Random pinning in a harmonic chain: the zero-point energy

Atoms of mass 1 on the infinite chain have one displacement x each. A site has 2 neighbours. A bond costs ½K(x_i − x_j)², with K = 1, and each site has a tether 2x². Independently, with probability 2/3, each tether is removed.
Bound the quantum ground-state energy per atom, e, with ħ = 1.

Bounds and ranges, including those in percent, are rounded outwards (lower ends down, upper ends up). Gaps and other percentages come from the printed bounds.

Let ξ = 1 or 0 be the factor on a tether's stiffness, so that ξ_k = ⟨ξᵏ⟩ = 1/3 for every k ≥ 1. With D the force-constant matrix in mass-weighted coordinates, e = ½ tr √D per atom. This is 1.216006 to 1.216007 if every ξ = 1, and 0.636588 to 0.636636 if every ξ = 0. It is jointly concave in the ξ's and, as a trace norm, jointly convex in their square roots. By Jensen's inequality, the uniform crystal with ξ = 1/3 gives e ≤ 0.891, and that with ξ = 1/9 = ⟨√ξ⟩² gives e ≥ 0.741. Raising one ξ lowers D^(−1/2), and with it the slope of e in any other, so e is also concave in the probability. Two pure domains thus give e ≥ 1/3 × 1.216006 + 2/3 × 0.636588 ≥ 0.829.

At most μ₀ = 1 mode per atom can have ω > 0. The moments μ_k = tr Dᵏ per atom are sums over closed walks on the atoms. Staying has the weight (2 + 4ξ)/m, and stepping along a bond −K/m. Using one tether j times brings a factor ξ_j:
μ₁ = 2 + 4ξ₁ = 10/3
μ₂ = 6 + 16ξ₁ + 16ξ₂ = 50/3
μ₃ = 20 + 72ξ₁ + 96ξ₂ + 64ξ₃ = 292/3
μ₄ = 70 + 320ξ₁ + 512ξ₂ + 64ξ₁² + 512ξ₃ + 256ξ₄ = 5494/9

Now 2e sums ω over the modes, and μ_k sums ω²ᵏ. By Hölder's inequality, e ≤ ½√(μ₀μ₁) ≤ 0.9129 and e ≥ ½√(μ₁³/μ₂) ≥ 0.7453. Polynomials that are nonnegative for ω ≥ 0 and have no odd power beyond ω, summed over the modes, do better:
(ω − 1)²(ω − 2.5)²(ω² + 7ω + 14.75) = ω⁶ − 17ω⁴ + 138.1875ω² − 214.375ω + 92.1875 ≥ 0, so 428.75e ≤ 92.1875μ₀ + 138.1875μ₁ − 17μ₂ + μ₃, or e ≤ 0.8556.
ω(ω − 1.5)²(ω − 2.5)²(316ω³ + 2528ω² + 7201ω + 7680) = 316ω⁸ − 5597ω⁶ + 36387.25ω⁴ − 129135.9375ω² + 108000ω ≥ 0, so 216000e ≥ 129135.9375μ₁ − 36387.25μ₂ + 5597μ₃ − 316μ₄, or e ≥ 0.8142.

Such polynomials with n double roots need the moments up to μ_2n, and the best roots are Gauss nodes. The moments are exact, from an expansion in the fluctuations of ξ with the listed number of terms.
n | μ_2n/μ_(2n−1) | terms | e ≥ | e ≤ | gap/upper bound | seconds from n − 1 to n
2 | 6.27 | 10 | 0.8149 | 0.8539 | 4.6% | 0.002
3 | 6.66 | 22 | 0.8298 | 0.8459 | 1.9% | 0.002
4 | 6.84 | 44 | 0.8360 | 0.8439 | 0.94% | 0.002
5 | 6.95 | 84 | 0.8388 | 0.8430 | 0.50% | 0.003
6 | 7.04 | 155 | 0.84029 | 0.84261 | 0.28% | 0.003
8 | 7.18 | 490 | 0.84141 | 0.84235 | 0.11% | 0.006
10 | 7.28 | 1457 | 0.84186 | 0.84228 | 0.050% | 0.01
12 | 7.36 | 4167 | 0.842044 | 0.842242 | 0.024% | 0.03
14 | 7.43 | 11609 | 0.842132 | 0.842231 | 0.012% | 0.09
16 | 7.47 | 31762 | 0.842168 | 0.842226 | 0.0069% | 0.3
In all, 0.842168 ≤ e ≤ 0.842226.

The random mixture lies 1.49% to 1.51% above two pure domains. At other probabilities, with n = 15:
probability | μ₁ | μ₂ | e ≥ | e ≤ | excess over domains
0.1 | 5.6 | 34.8 | 1.161728 | 1.161729 | 0.315% to 0.317%
0.25 | 5 | 30 | 1.079321 | 1.079322 | 0.761% to 0.763%
0.5 | 4 | 22 | 0.938775 | 0.938790 | 1.344% to 1.349%
0.75 | 3 | 14 | 0.792640 | 0.792798 | 1.42% to 1.46%
0.9 | 2.4 | 9.2 | 0.70054 | 0.70114 | 0.85% to 0.96%